Critical couplings of the finite-range well (1 − r³)²/r, from Birman–Schwinger traces

In the continuum in three dimensions, H = −∇² − g v(r) (ħ = 1, mass ½), with v(r) = (1 − r³)²/r for r < 1 and v = 0 beyond. Bound states with ℓ = 0 appear at couplings g₁ < g₂ < …. Bound the first two from the sums Tₙ = Σⱼ gⱼ⁻ⁿ, then repeat for ℓ = 1 and for ℓ = 2.

Bounds are rounded outwards (lower ones down, upper ones up). Percentages come from the printed numbers.

At zero energy the radial function is f, with f″ + 2f′/r = −g v f and f(0) = 1. It joins 1/r at r = 1 when the Jost function D(g) = f(1) + f′(1) vanishes. In f = Σ(−g)ⁿfₙ, with f₀ = 1, the step from v fₙ to fₙ₊₁ turns r^p into r^(p+2)/((p + 2)(p + 3)). With D = Σ(−g)ⁿdₙ, so that dₙ₊₁ = ∫₀¹ r v fₙ dr:

v f₀ = 1/r − 2r² + r⁵
f₁ = r/2 − r⁴/10 + r⁷/56
d₁ = 1 − 1/2 + 1/7 = 9/14 ≈ 0.6428571
v f₁ = 1/2 − 11r³/10 + 201r⁶/280 − 19r⁹/140 + r¹²/56
f₂ = r²/12 − 11r⁵/300 + 67r⁸/6720 − 19r¹¹/18480 + r¹⁴/11760
d₂ = 1/4 − 11/50 + 201/2240 − 19/1540 + 1/784 = 93717/862400 ≈ 0.1086700
v f₂ = r/12 − 61r⁴/300 + 5599r⁷/33600 − 10651r¹⁰/184800 + 2089r¹³/172480 − 31r¹⁶/25872 + r¹⁹/11760
f₃ = r³/144 − 61r⁶/12600 + 5599r⁹/3024000 − 10651r¹²/28828800 + 2089r¹⁵/41395200 − 31r¹⁸/8848224 + r²¹/5433120
d₃ = 181381/21732480 ≈ 0.008346079
d₄ ≈ 0.0003651372, d₅ ≈ 0.00001030822, d₆ ≈ 2.032688×10⁻⁷

Decimals are shown rounded, and later steps use unrounded values. D is the determinant Π(1 − g/gⱼ) of a positive kernel, so T₁ = d₁, T₂ = d₁T₁ − 2d₂, and so on by Newton's identities:

T₂ = 81/196 − 93717/431200 = 12069/61600 ≈ 0.1959253
T₃ = 108621/862400 − 843453/12073600 + 181381/7244160 = 1363/16800 ≈ 0.08113095
T₄ ≈ 0.05215561 − 0.02129120 + 0.005365337 − 0.001460549 ≈ 0.03476920
T₅ ≈ 0.01498714, T₆ ≈ 0.006467218

Positivity means Tₙ^(−1/n) < g₁ < Tₙ₋₁/Tₙ. By Bonferroni's inequalities, the first zero of D cut off at order n is a lower bound for odd n and an upper one for even n. A validated node count gives 2.31678241 < g₁ < 2.31678242, and brackets give each printed bound's relative error, from the middle of that interval.

n | Tₙ^(−1/n) | Tₙ₋₁/Tₙ | zero at order n
1 | 1.55 (33%) | none | 1.55 (33%)
2 | 2.259 (2.5%) | 3.29 (42%) | none
3 | 2.3099 (0.30%) | 2.415 (4.2%) | 2.280 (1.6%)
4 | 2.31580 (0.042%) | 2.334 (0.74%) | 2.3194 (0.11%)
5 | 2.31662 (0.0070%) | 2.3200 (0.14%) | 2.31666 (0.0053%)
6 | 2.316756 (0.0011%) | 2.31741 (0.027%) | 2.3167865 (0.00018%)

Four traces also define a 2×2 Ritz problem, (T₁ − gT₂)(T₃ − gT₄) = (T₂ − gT₃)², or g² − 28.07761g + 59.88168 = 0. Its roots G₁ ≈ 2.32529 and G₂ ≈ 25.752 give g₁ ≤ 2.3253, 2.0 times closer than T₃/T₄, and g₂ ≤ 25.8. Taking G₂⁻⁴ ≈ 2.27×10⁻⁶ out of T₄ raises that trace's bound from 2.315801 to g₁ ≥ 2.315839, which removes 3.9% of its error. Taking G₁⁻² ≈ 0.18495 out of T₂ gives g₂ ≥ 9.5, which is 17% below the node count's g₂ ≈ 11.515.

For ℓ = 1, the divisor is (p + 2)(p + 5) and D = f(1) + f′(1)/3:
v f₀ = 1/r − 2r² + r⁵
f₁ = r/4 − r⁴/14 + r⁷/70
d₁ = 1/3 − 1/6 + 1/21 = 3/14 ≈ 0.2142857
v f₁ = 1/4 − 4r³/7 + 57r⁶/140 − r⁹/10 + r¹²/70
f₂ = r²/40 − r⁵/70 + 57r⁸/12320 − r¹¹/1540 + r¹⁴/16660
d₂ = 1/24 − 4/105 + 19/1120 − 1/330 + 1/2940 = 1539/86240 ≈ 0.01784555
v f₂ = r/40 − 9r⁴/140 + 717r⁷/12320 − 149r¹⁰/6160 + 1755r¹³/293216 − 141r¹⁶/183260 + r¹⁹/16660
f₃ = r³/720 − r⁶/840 + 239r⁹/443520 − 149r¹²/1108800 + 13r¹⁵/586432 − 47r¹⁸/23090760 + r²¹/8396640
d₃ = 149563/184726080 ≈ 0.0008096475
d₄ ≈ 0.00002328179
T₂ = 9/196 − 1539/43120 = 9/880 ≈ 0.01022727
T₃ = 27/12320 − 4617/1207360 + 149563/61575360 = 3503/4398240 ≈ 0.0007964549
T₄ ≈ 0.00017066892 − 0.00018251128 + 0.00017349588 − 0.00009312718 ≈ 0.00006852634
Then g² − 98.32988g + 993.6040 = 0, so 10.991 ≤ g₁ ≤ 11.44 and, from T₃, 19.8 ≤ g₂ ≤ 86.9.

For ℓ = 2, the divisor is (p + 2)(p + 7) and D = f(1) + f′(1)/5:
v f₀ = 1/r − 2r² + r⁵
f₁ = r/6 − r⁴/18 + r⁷/84
d₁ = 1/5 − 1/10 + 1/35 = 9/70 ≈ 0.1285714
v f₁ = 1/6 − 7r³/18 + 73r⁶/252 − 5r⁹/63 + r¹²/84
f₂ = r²/84 − 7r⁵/900 + 73r⁸/26208 − 5r¹¹/11088 + r¹⁴/22344
d₂ = 1/60 − 7/450 + 73/10080 − 1/693 + 1/5880 = 3053/431200 ≈ 0.007080241
d₃ ≈ 0.0002270576, d₄ ≈ 4.844316×10⁻⁶
T₂ = 81/4900 − 3053/215600 = 73/30800 ≈ 0.002370130
T₃ = 657/2156000 − 27477/30184000 + 68559041/100648548000 = 28229/373464000 ≈ 0.00007558694
T₄ ≈ 9.7183205×10⁻⁶ − 0.0000167810911 + 0.0000291931148 − 0.0000193772620 ≈ 2.753082×10⁻⁶
Then g² − 215.3508g + 5051.638 = 0, so 24.55 ≤ g₁ ≤ 26.8 and, from T₃, 34.8 ≤ g₂ ≤ 189.

In these two cases node counts give g₁ ≈ 11.071 and 25.058, and g₂ ≈ 27.400 and 48.425, so g₂/g₁ goes from 4.97 to 2.47 and 1.93. Bargmann's 1/T₁ now falls short of g₁ by 58% and 69%, and T₂^(−1/2) by 11% and 18%. These intervals don't order the second ℓ = 0 level and the first ℓ = 2 level, which the node count puts at g ≈ 11.515 and 25.058.